Nucleation of superconductivity at a surface in a reversing magnetic field

The linearized Ginzburg–Landau operator H = −∂²/∂x² + (−i∂/∂y − A(x))² + V(x) acts in the continuum half-plane, with ∂ψ/∂x = 0 at x = 0. The field B = A′ is −0.5 for 0 < x < 1, 0 for 1 < x < 2 and 1 for x > 2, and A(0) = 0. V is 0.5 for 1 < x < 2, and otherwise 0. Enclose E, the bottom of the spectrum.

Bounds are rounded outwards (lower ones down, upper ones up), and the least values of G and the parabolas' minima are rounded down. Gaps come from the printed numbers.

Here A = −½x, −0.5 and x − 2.5 in turn. For ψ = e^(iky)f(x), the potential for f is (A − k)² + V, with lowest level E(k).

From above, take f = 16 − x² on 0 < x < 4, and 0 elsewhere.
x | ∫f² | ∫f′² | ∫Af² | ∫A²f²
0 to 1 | 3683/15 | 4/3 | −721/12 | 8303/420
1 to 2 | 2813/15 | 28/3 | −2813/30 | 2813/60
2 to 4 | 1696/15 | 224/3 | 16/3 | 1976/105
The best k is ⟨A⟩ ≈ −0.27194, with energy 0.1563 + 0.1565 − 0.0740 + 0.1717 (the last from V), so E ≤ 0.411.

At k = −0.3, for any continuous F, expanding ∫(f′ + Ff)² ≥ 0 bounds E(k) by the least of G = F′ − F² + (A + 0.3)² + V.
x | F | G | least
0 to 0.25 | 0.32x | 0.41 − 0.3x + 0.1476x² | 0.344
0.25 to 0.5 | −0.01 + 0.36x | 0.4499 − 0.2928x + 0.1204x² | 0.333
0.5 to 0.75 | −0.03 + 0.4x | 0.4891 − 0.276x + 0.09x² | 0.332
0.75 to 1 | −0.06 + 0.44x | 0.5264 − 0.2472x + 0.0564x² | 0.335
1 to 1.25 | 0.42 − 0.04x | 0.3236 + 0.0336x − 0.0016x² | 0.355
1.25 to 1.5 | 0.42 − 0.04x | 0.3236 + 0.0336x − 0.0016x² | 0.363
1.5 to 1.75 | 0.48 − 0.08x | 0.2296 + 0.0768x − 0.0064x² | 0.330
1.75 to 2 | 0.48 − 0.08x | 0.2296 + 0.0768x − 0.0064x² | 0.344
2 to 2.25 | −0.8 + 0.56x | 4.76 − 3.504x + 0.6864x² | 0.350
2.25 to 2.5 | −0.98 + 0.64x | 4.5196 − 3.1456x + 0.5904x² | 0.345
2.5 to 2.75 | −1.08 + 0.68x | 4.3536 − 2.9312x + 0.5376x² | 0.358
2.75 to 3 | −1.08 + 0.68x | 4.3536 − 2.9312x + 0.5376x² | 0.358
above 3 | −1.74 + 0.9x | 2.7124 − 1.268x + 0.19x² | 0.596
The boundary term has the right sign, as F(0) = 0 ≥ 0, so E(−0.3) ≥ 0.330, against an uncertified estimate of 0.368.

Outside −3 ≤ k ≤ 2.5, |A − k| ≥ 2.5 for 0 ≤ x ≤ 2. Any zero of A − k then has 2.5 magnetic lengths of uniform field on each side. Cut out with Neumann ends, that oscillator starts above 0.98|B|, and the potential is higher everywhere else, so E(k) ≥ 0.98. In between, E(k) − k² is a minimum of functions linear in k, so it's concave and lies above its chords. Fine step potentials bound E(k) at each node:
k | E(k) ≥ | parabola below E back to the last node (rounded) | its minimum
−3 | 7.472 | – | –
−0.6 | 0.464 | k² + 0.6800k + 0.5120 | 0.464 at −0.6
−0.3 | 0.368 | k² + 0.5800k + 0.4520 | 0.368 at −0.3
0 | 0.435 | k² + 0.5233k + 0.4350 | 0.366 at −0.26
0.3 | 0.641 | k² + 0.3867k + 0.4350 | 0.435 at 0
1.1 | 0.989 | k² − 0.9650k + 0.8405 | 0.607 at 0.48
2.5 | 0.999 | k² − 3.5929k + 3.7311 | 0.503 at 1.80
The weakest stretch, −0.3 to 0, gives E ≥ 0.366.

Finite elements at k = −0.276 give E ≤ 0.367826. Adding nodes where the bound is weakest, with each E(k) bounded to five places:
nodes | weakest k | lower | gap/max abs(B) | seconds
2 | 0.34 | −3.7 | 4.1 | 0.5
4 | −0.33 | 0.328 | 0.040 | 0.8
7 | −0.26 | 0.36686 | 9.7e-4 | 1
9 | −0.27 | 0.367792 | 3.4e-5 | 1
With 9 nodes, the parabolas stay above the unrounded upper bound outside [−0.3, −0.24], so any minimizing k lies there.

At k = −0.276, ⟨x⟩ ≈ 1.06, ⟨(A − k)²⟩ ≈ 0.0669 and E″ ≈ 1.8, and the regions hold 0.5529, 0.3002 and 0.1469 of the state (uncertified). The band dips at least 0.632 below the bulk Landau level 1.